Second-order bounds on the occupation of 2πg in carbon suboxide

Carbon suboxide, C₃O₂, has the SMILES O=C=C=C=O, whose order numbers its heavy atoms. It is held planar, with these (y, z) in Å and their images under y → −y and z → −z: O1 (0, −2.45), C2 (0, −1.28), C3 (0, 0). Ĥ is the Coulomb Hamiltonian of 12 electrons (22 more are frozen) in 10 orbitals: 1πu⁴ 1πg⁴ 2πu⁴ of Hartree–Fock (RHF) in cc-pVDZ, and the span of their 4 most occupied MP2 natural virtuals. Its rounded integrals define a finite-basis problem, not the continuum one. Energies are in Eh, with totals counted from E(RHF) = −263.299 Eh. The Fock levels are 1πu −0.665, 1πg −0.634, 2πu −0.405 (56% on C3), 2πg 0.147 and 3πu 0.485 (33% on C3). Percentages are uncertified weights of orbitals on atoms and, below, of vectors in excitations i → a of the RHF determinant (only the largest are listed).

ψ is the lowest of 3540 ¹Ag states (in D₂h), and A is the occupation of 2πg, the number of electrons in that shell. Operators are projected on these states. Enclose ⟨A⟩ in ψ with a width quadratic in the error of the trial states φ: the normalized Møller–Plesset wavefunctions through a given order. A sharp floor under the second level may be used. Bounds are rounded outwards. Widths are taken from the printed bounds; other table entries, intermediate steps and diagnostics use unrounded values.

As exceptions, shares of the width and ratios quoted in the text come from the printed numbers. The bound s on the sine of φ's angle to ψ is rounded up.

The one-electron matrix of A has the rounded eigenvalues 0 (×8), 1 (×2). Filling the unrounded ones from either end with 6 pairs gives A₋ = 0 ≤ A ≤ A₊ = 4. The second ¹Ag level (72% 1πg → 2πg), rounded down, is β = 0.249. A verified Cholesky factorization of Ĥ − β plus a rank-one term proves that only ψ lies below it (this step needs the whole matrix, and is not timed below). Let E and a be the means in φ, r = (Ĥ − E)φ, σ = ‖r‖ and f = (A − a)φ. By Temple and Eckart, the sine of φ's angle to ψ is at most s = σ/√(σ² + (β − E)²).

For x ⊥ φ, subtracting [Ĥ, |x⟩⟨φ| − |φ⟩⟨x|] from A leaves ⟨A⟩ unchanged since ψ is an eigenstate (the hypervirial theorem). In φ, the mean becomes a′ = a − 2⟨r, x⟩ and the spread ρ = ‖f − Kx‖, where K is Ĥ − E projected off φ. Splitting ψ along and across φ then puts ⟨A⟩ between a′ ∓ 2sρ + s²(A∓ − a′ ∓ 2σ‖x‖), and solving Kx ≈ f removes the term linear in s.

Order 6 has E = −0.1506 and σ = 0.02143, so s = 0.02143/√(0.02143² + 0.3996²) ≈ 0.0536. It has a = 0.1745, ‖f‖ = 0.5455 and ⟨r, f⟩ = −0.000373. On f, K has mean 1.0849 and root mean square 1.1686, so the best multiple is x = (1.0849/1.1686²) f = 0.794 f, with ρ = 0.5455×√(1 − (1.0849/1.1686)²) ≈ 0.203. With x minimizing ρ among m vectors f, Kf, …:
m | ms | ρ | ‖x‖ | a′ | 2sρ | lower | upper
0 | – | 0.545 | 0 | 0.1745 | 0.0584 | 0.11 | 0.25
1 | 35 | 0.203 | 0.433 | 0.1751 | 0.0217 | 0.152 | 0.208
2 | 76 | 0.134 | 0.516 | 0.1758 | 0.0144 | 0.160 | 0.202
4 | 120 | 0.0659 | 0.597 | 0.1754 | 0.00706 | 0.167 | 0.194
8 | 180 | 0.00931 | 0.651 | 0.1756 | 0.000997 | 0.174 | 0.188
16 | 270 | 0.000125 | 0.654 | 0.1756 | 1.34×10⁻⁵ | 0.175 | 0.187

At m = 16 the bounds are 0.1756 − 1.34×10⁻⁵ − 0.00287×(0.176 + 0.028) and 0.1756 + 1.34×10⁻⁵ + 0.00287×(3.824 + 0.028). The two terms in ρ are then 0.22% of the width, against 83% at m = 0. The last x is 46% 2πu² → 2πg², 11% 1πg → 2πg and 7.6% RHF, and its largest contributions to a′ − a are −0.0016 (1πu 1πg 2πu → 2πg³), 0.0010 (2πu² → 2πg²) and 0.00076 (1πg² → 2πg²).

Diagonalization gives 0.176, from which these errors are counted. Each row uses the first m within 15% of its best width (before clipping to A's range), and the last column divides its width by 0.176, the distance from RHF's 0 to the uncertified true 0.176 (A₋ or A₊ marks a bound no better than that):
φ | dimension | σ | s | error of a | of the last a′ | width at m = 0 | m used | lower | upper | relative width
RHF | 1 | 0.461 | 0.881 | −0.18 | −0.18 | 3.1 | 0 | A₋ | 3.1 | 18
order 1 | 91 | 0.225 | 0.515 | −0.069 | −0.028 | 1.6 | 4 | A₋ | 1.3 | 7.4
order 2 | 1415 | 0.101 | 0.248 | −0.042 | −0.0058 | 0.61 | 8 | 0.14 | 0.42 | 1.6
order 3 | 3297 | 0.0535 | 0.134 | −0.013 | −0.0014 | 0.36 | 8 | 0.167 | 0.246 | 0.45
order 4 | 3540 | 0.0320 | 0.0798 | −0.0072 | −0.00032 | 0.20 | 8 | 0.172 | 0.202 | 0.17
order 6 | 3540 | 0.0214 | 0.0536 | −0.0012 | −4.6×10⁻⁵ | 0.14 | 16 | 0.175 | 0.187 | 0.068
order 8 | 3540 | 0.0239 | 0.0597 | −0.00023 | −3.4×10⁻⁵ | 0.16 | 16 | 0.174 | 0.190 | 0.091

For RHF the commutator gains less than 15%. From order 1 to order 6, s falls 9.6-fold, the plain width 11-fold and the corrected one 110-fold. The largest changes of occupation from RHF are 1πu −0.054, 1πg −0.074, 2πu −0.117, 2πg +0.176 and 3πu +0.068 (uncertified).